Casimir inequalities for the spin-1 Heisenberg ladder with alternating rungs

Each cell n ∈ ℤ has spins aₙ, bₙ, cₙ and dₙ of length 1 (ħ = 1), and

H = Σₙ [4 (aₙ·cₙ + bₙ·dₙ + cₙ·aₙ₊₁ + dₙ·bₙ₊₁) + 3 aₙ·bₙ + 6 cₙ·dₙ].

Bound the ground-state energy per cell, e, in exact rationals by adding angular momenta.

Bounds and percentage ranges are rounded outwards (lower ends down, upper ends up), but a fraction's decimal after ≈ is rounded to the nearest. The gap and percentages come from the printed bounds.

Averaged over n, let x = ⟨aₙ·cₙ + bₙ·dₙ + cₙ·aₙ₊₁ + dₙ·bₙ₊₁⟩/4, y = ⟨aₙ·bₙ⟩ and z = ⟨cₙ·dₙ⟩, so that e = 16x + 3y + 6z. A block here is two groups of spins, with one coupling inside each and one between them. The pairs in a group of total length A add up to [A(A + 1) − Σs(s + 1)]/2, and groups of lengths A ≥ B have a scalar product in [−B(A + 1), AB]. A block's lowest level, averaged over its images under the lattice's symmetries, is a linear inequality on the means, and a linear program combines these.

Single bonds give x ≥ −2, y ≥ −2 and z ≥ −2, so e ≥ −32 − 6 − 12 = −50.

Blocks of three spins:
- c₁·(a₁ + a₂) ≥ −1×(2 + 1), so x ≥ −3/2 (the last optimum had −2).
- a₁·(b₁ + c₁) ≥ −1×(2 + 1), so x + y ≥ −3 (was −4).
- d₁·(b₁ + c₁) ≥ −1×(2 + 1), so x + z ≥ −3 (was −4).
Then e = 7x + 3(x + y) + 6(x + z) ≥ −21/2 − 9 − 18 = −75/2 = −37.5. An optimal point is x = −3/2, y = −3/2, z = −3/2.

Blocks of four spins:
- a₂·(c₁ + b₂ + c₂) ≥ −1×(3 + 1), so 2x + y ≥ −4 (was −9/2).
- c₁·(a₁ + d₁ + a₂) ≥ −1×(3 + 1), so 2x + z ≥ −4 (was −9/2).
Then e = 3(2x + y) + 2(x + z) + 4(2x + z) ≥ −12 − 6 − 16 = −34. An optimal point is x = −1, y = −2, z = −2. Such blocks of five or six gain nothing in x, y and z alone.

All two-group blocks of up to six among seven consecutive spins (ordered a₁, b₁, c₁, d₁, a₂, …), with 10 unknowns, stay at −34.

From above, take products of blocks in which two groups at full length are coupled to their least total spin. The projection theorem gives the moments, and a bond between blocks has their product. Periods of 1 and 2 cells were searched.
- Single spins, repeated every cell: point a₁, d₁ up and b₁, c₁ down. Then x = −1, y = −1 and z = −1, so e ≤ −25.
- Pairs: nothing lower was found.
- Up to five spins, repeated every two cells: couple a₁ + d₁ + a₂ (spin 3) with c₁ to total spin 2, pointing up, so that, for example, ⟨a₁·c₁⟩ = −4/3, ⟨aᶻ₁⟩ = 8/9 and ⟨cᶻ₁⟩ = −2/3; likewise b₂ + c₂ + b₃ with d₂, pointing down. Then x = (−4×4/3 − 4×64/81)/8 = −86/81, y = −64/81 and z = −4/3, so e ≤ −2216/81 ≈ −27.3580.

Numerically, weighted clusters of 8 spins certify e ≥ −32.522 (0.2 s for the best cluster tried), and a matrix-product state of bond dimension 32 certifies e ≤ −31.434 (0.9 s). The gap between the rational bounds −34 and −2216/81 is 6.64, about 21% of |e| ≈ 31.434. By the numerical bounds, the rational lower bound's own error is 22 to 39% of that gap.

The matrix-product state has x = −1.198, y = −1.309 and z = −1.390 (uncertified). Its excess over −34, which includes its own error, is the sum of each inequality's slack times its multiplier:

inequality | slack | multiplier | product
2x + y ≥ −4 | 0.295 | 3 | 0.885
x + z ≥ −3 | 0.412 | 2 | 0.824
2x + z ≥ −4 | 0.214 | 4 | 0.856

These products, from the rounded means, add up to 2.565.

With coupling J on the z bonds, e = 16x + 3y + Jz. The inequalities above give:

J | optimal x, y, z | e ≥
0 to 5 | −3/2, −1, −1 | −27 − J
5 to 16 | −1, −2, −2 | −22 − 2J